Three bosons around a charge 6 in a plasma of screening length 5/6

In atomic units and in the continuum, three bosons around a fixed nucleus have H = Σ (pᵢ²/2 − 6y(rᵢ)) + Σ y(rᵢⱼ), with y = e^(−1.2r)/r and three pairs. Bound the lowest energy E.

Final and intermediate bounds are rounded outwards (lower ones down, upper ones up). Gaps come from the printed bounds.

1. Hulthén's potential. The s levels of Hulthén's −6δ/(e^(δr) − 1) are −(6/k − kδ/2)₊²/2, for k = 1, 2, …. The same formula with k > ℓ bounds the others, as lowering the centrifugal 1/r² to δ²/(4 sinh²(δr/2)) keeps it solvable. With δ = 1.2 that potential lies below −6y, so without repulsion E ≥ −3·5.4²/2 = −43.74.
δ = 2.4 fits better: with x = 1.2r, y exceeds δ/(e^(δr) − 1) by 1.2e^(−x)(1/x − 1/sinh x) ≤ 1.2x·e^(−x)/6 < 1.2/16. That costs at most 0.45 a particle, and E ≥ −3·(4.8²/2 + 0.45) = −35.91.

2. Bazley's projection. That potential's ground state is (e^(−4.8r) − e^(−7.2r))/r, at −11.52, and everything else lies at least 11.34 higher. In it
⟨e^(1.2r)⟩ = (1/8.4 − 2/10.8 + 1/13.2)/(1/9.6 − 2/12 + 1/14.4) ≤ 1.386,
⟨r·e^(1.2r)⟩ = (1/8.4² − 2/10.8² + 1/13.2²)/(1/9.6 − 2/12 + 1/14.4) ≤ 0.3982.
As 1/y(r₁₂) ≤ (r₁ + r₂)e^(1.2(r₁ + r₂)), Cauchy–Schwarz makes y(r₁₂) at least 1/(2·1.386·0.3982) ≥ 0.9059 times the projector on two such orbitals. With n particles in the orbital, the extra energy is at least 3·0.9059 (n = 3), 0.9059 + 11.34 (n = 2), 2·11.34 (n = 1) or 3·11.34 (n = 0). So E ≥ −35.91 + 3·0.9059 ≥ −33.20.

3. Trial states. In e^(−6r), ⟨y(r)⟩ = 4·6³/13.2² ≥ 4.95867. The distance u = r₁₂ has the density (108u² + 1296u³ + 5184u⁴)e^(−12u), so ⟨y(r₁₂)⟩ = 6³/(2·13.2²) + 2·6⁴/13.2³ + 4·6⁵/13.2⁴ ≤ 2.7714. Hence E ≤ 3·(6²/2 − 6·4.95867) + 3·2.7714 ≤ −26.94.
In e^(−5.2r), ⟨y(r)⟩ = 4·5.2³/11.6² ≥ 4.17978 and ⟨y(r₁₂)⟩ = 5.2³/(2·11.6²) + 2·5.2⁴/11.6³ + 4·5.2⁵/11.6⁴ ≤ 2.2993. Hence E ≤ 3·(5.2²/2 − 6·4.17978) + 3·2.2993 ≤ −27.77.

Result: −33.20 ≤ E ≤ −27.77. Relative to the trial state's total binding, 27.77, the gaps are 57.5% (δ = 1.2), 29.3% (δ = 2.4) and 19.6% (Bazley). With one particle fewer the energy is at least −2·(11.52 + 0.45) + 0.9059 ≥ −23.04, so the last one is bound by at least 4.73.

Second case. Three bosons around a fixed nucleus have H = Σ (pᵢ²/2 − 6y(rᵢ)) + Σ y(rᵢⱼ), with y = e^(−2.1r)/r and three pairs.

1. Hulthén's potential. With δ = 2.1 that potential lies below −6y, so without repulsion E ≥ −3·4.95²/2 ≥ −36.76.
δ = 4.2 fits better: with x = 2.1r, y exceeds δ/(e^(δr) − 1) by 2.1e^(−x)(1/x − 1/sinh x) ≤ 2.1x·e^(−x)/6 < 2.1/16. That costs at most 0.788 a particle, and E ≥ −3·(3.9²/2 + 0.788) ≥ −25.18.

2. Bazley's projection. That potential's ground state is (e^(−3.9r) − e^(−8.1r))/r, at −7.605, and everything else lies at least 7.605 higher. In it
⟨e^(2.1r)⟩ = (1/5.7 − 2/9.9 + 1/14.1)/(1/7.8 − 2/12 + 1/16.2) ≤ 1.906,
⟨r·e^(2.1r)⟩ = (1/5.7² − 2/9.9² + 1/14.1²)/(1/7.8 − 2/12 + 1/16.2) ≤ 0.6620.
As 1/y(r₁₂) ≤ (r₁ + r₂)e^(2.1(r₁ + r₂)), Cauchy–Schwarz makes y(r₁₂) at least 1/(2·1.906·0.6620) ≥ 0.3962 times the projector on two such orbitals. With n particles in the orbital, the extra energy is at least 3·0.3962 (n = 3), 0.3962 + 7.605 (n = 2), 2·7.605 (n = 1) or 3·7.605 (n = 0). So E ≥ −25.18 + 3·0.3962 ≥ −24.00.

3. Trial states. In e^(−6r), ⟨y(r)⟩ = 4·6³/14.1² ≥ 4.34585. The distance u = r₁₂ has the density (108u² + 1296u³ + 5184u⁴)e^(−12u), so ⟨y(r₁₂)⟩ = 6³/(2·14.1²) + 2·6⁴/14.1³ + 4·6⁵/14.1⁴ ≤ 2.2549. Hence E ≤ 3·(6²/2 − 6·4.34585) + 3·2.2549 ≤ −17.46.
In e^(−5r), ⟨y(r)⟩ = 4·5³/12.1² ≥ 3.41506 and ⟨y(r₁₂)⟩ = 5³/(2·12.1²) + 2·5⁴/12.1³ + 4·5⁵/12.1⁴ ≤ 1.7157. Hence E ≤ 3·(5²/2 − 6·3.41506) + 3·1.7157 ≤ −18.82.

Result: −24.00 ≤ E ≤ −18.82. Relative to the trial state's total binding, 18.82, the gaps are 95.3% (δ = 2.1), 33.8% (δ = 4.2) and 27.5% (Bazley). With one particle fewer the energy is at least −2·(7.605 + 0.788) + 0.3962 ≥ −16.39, so the last one is bound by at least 2.43.

Third case. Three bosons around a fixed nucleus have H = Σ (pᵢ²/2 − 6y(rᵢ)) + Σ y(rᵢⱼ), with y = e^(−3r)/r and three pairs.

1. Hulthén's potential. With δ = 3 that potential lies below −6y, so without repulsion E ≥ −3·4.5²/2 = −243/8 ≥ −30.38.
δ = 6 fits better: with x = 3r, y exceeds δ/(e^(δr) − 1) by 3e^(−x)(1/x − 1/sinh x) ≤ 3x·e^(−x)/6 < 3/16. That costs at most 1.125 a particle, and E ≥ −3·(3²/2 + 1.125) = −135/8 ≥ −16.88.

2. Bazley's projection. That potential's ground state is (e^(−3r) − e^(−9r))/r, at −4.5, and everything else lies at least 4.5 higher. In it
⟨e^(3r)⟩ = (1/3 − 2/9 + 1/15)/(1/6 − 2/12 + 1/18) = 3.2,
⟨r·e^(3r)⟩ = (1/3² − 2/9² + 1/15²)/(1/6 − 2/12 + 1/18) ≤ 1.636.
As 1/y(r₁₂) ≤ (r₁ + r₂)e^(3(r₁ + r₂)), Cauchy–Schwarz makes y(r₁₂) at least 1/(2·3.2·1.636) ≥ 0.09550 times the projector on two such orbitals. With n particles in the orbital, the extra energy is at least 3·0.09550 (n = 3), 0.09550 + 4.5 (n = 2), 2·4.5 (n = 1) or 3·4.5 (n = 0). So E ≥ −16.88 + 3·0.09550 ≥ −16.60.

3. Trial states. In e^(−6r), ⟨y(r)⟩ = 4·6³/15² = 3.84. The distance u = r₁₂ has the density (108u² + 1296u³ + 5184u⁴)e^(−12u), so ⟨y(r₁₂)⟩ = 6³/(2·15²) + 2·6⁴/15³ + 4·6⁵/15⁴ = 1.8624. Hence E ≤ 3·(6²/2 − 6·3.84) + 3·1.8624 ≤ −9.53.
In e^(−4.6r), ⟨y(r)⟩ = 4·4.6³/12.2² ≥ 2.61585 and ⟨y(r₁₂)⟩ = 4.6³/(2·12.2²) + 2·4.6⁴/12.2³ + 4·4.6⁵/12.2⁴ ≤ 1.1921. Hence E ≤ 3·(4.6²/2 − 6·2.61585) + 3·1.1921 ≤ −11.76.

Result: −16.60 ≤ E ≤ −11.76. Relative to the trial state's total binding, 11.76, the gaps are 158% (δ = 3), 43.5% (δ = 6) and 41.2% (Bazley). With one particle fewer the energy is at least −2·(4.5 + 1.125) + 0.09550 ≥ −11.16, so the last one is bound by at least 0.6.